Delsarte–Yudin bounds for 22 particles on the sphere S³ with the dome-shaped repulsion max(0, 1 − (r/1.1)²)²

N = 22 classical particles lie on the unit sphere in ℝ⁴, and r is the chord between two. The energy E sums max(0, 1 − (r/1.1)²)² over all 231 pairs, and E₀ is its minimum. Particles may coincide.

Bounds are rounded outwards (lower ones down, upper ones up). Gaps and the slack on the trial come from the printed bounds, and shares of the slack are rounded so that they add up.

Write max(0, 1 − (r/1.1)²)² as f(t), with t = x·y = 1 − r²/2. The zonal polynomials of S³ are P₁ = t, P₂ = (4t² − 1)/3, P₃ = 2t³ − t, P₄ = (16t⁴ − 12t² + 1)/5, P₅ = (16t⁵ − 16t³ + 3t)/3, … By the addition theorem, each structure factor S_k = 1 + (1/11) Σ_pairs P_k(t) is a sum of squares. For h = Σ c_k P_k,
E = 242 c₀ − 11 h(1) + Σ_pairs (f − h) + 11 Σ_(k≥1) c_k S_k,
so E₀ ≥ 242 c₀ − 11 h(1) if h ≤ f and c₁, c₂, … ≥ 0. Numerically f = 0.0612 + 0.196 P₁ + 0.300 P₂ + 0.293 P₃ + 0.181 P₄ + 0.0410 P₅ − 0.0444 P₆ − 0.0490 P₇ − 0.00822 P₈ + … The negative P₆ term rules out h = f.

Linear programs find h, and interval arithmetic proves h ≤ f. The dual optimum (uncertified) gives a particle w partners at each contact point t, and its first negative S_k shows the least degree worth trying next. Up to degree 3 nothing beats h = 0 noticeably.
degree | t (w) with w ≥ 0.01 | f(t) | lower bound | next S_k ≤ −0.002 (k ≤ 20) | seconds
4 | −1 (1.2), −0.385 (10.3), 0.433 (9.6) | 0, 0, 0.004 | 0.40 | S₅ = −0.70 | 0.08
5 | −0.872 (2.2), −0.322 (9.7), 0.445 (9.1) | 0, 0, 0.007 | 0.674 | S₈ = −1.2 | 0.09
8 | −1 (0.57), −0.762 (2.2), −0.304 (9.2), 0.446 (9.1) | 0, 0, 0, 0.007 | 0.708 | S₉ = −0.86 | 0.06
11 | −0.936 (1.4), −0.545 (3.4), −0.259 (7.3), 0.448 (9) | 0, 0, 0, 0.008 | 0.748 | – | 0.1

The best of 300 descents has, numerically, 5 kinds of site (8 + 4 + 4 + 4 + 2), with t from −0.997 to 0.619. Its S_k start 9.4×10⁻⁵, 0.012, 0.013, 0.024, 0.22, 3.2, 1.3, 0.42. Its verified energy gives 0.748 ≤ E₀ ≤ 1.551. Relative to the upper bound, the gap is 74% at degree 4, 57% at 5, 54% at 8 and 52% at 11.

A short certificate is exactly
h = 0.0414 + 0.145 P₁ + 0.236 P₂ + 0.238 P₃ + 0.147 P₄ + 0.045 P₅,
with h ≤ f proved on 13 subintervals. It has h(1) = 0.8524 against f(1) = 1, so E₀ ≥ 0.642. Its slack on the trial is 0.909. From unrounded values, the S_k supply 23.2% of that, including S₂ (3.3%), S₃ (3.8%), S₄ (4.3%) and S₅ (11.8%). The table shares out the rest, assigning the trial's pairs to the nearest local minimum of f − h.
t | P₁, P₂, P₃, P₄, P₅ | f | h | pairs | share of slack
−0.855 | −0.855, 0.641, −0.395, 0.156, 0.042 | 0 | −0.0005 | 21 | 3.3%
−0.322 | −0.322, −0.195, 0.255, −0.014, −0.162 | 0 | −2×10⁻⁵ | 114 | 20.5%
0.444 | 0.444, −0.07, −0.269, −0.149, 0.069 | 0.0066 | 0.0064 | 96 | 53.0%
1 | 1, 1, 1, 1, 1 | 1.0000 | 0.8524 | 0 | 0%

The same h gives E₀ ≥ 0.0207N² − 0.4262N for every N.
N | lower | upper
20 | −0.244 | 0.299
21 | 0.178 | 0.886
22 | 0.642 | 1.551
23 | 1.14 | 2.18
24 | 1.69 | 2.74
A negative bound says less than E₀ ≥ 0, which holds as f ≥ 0.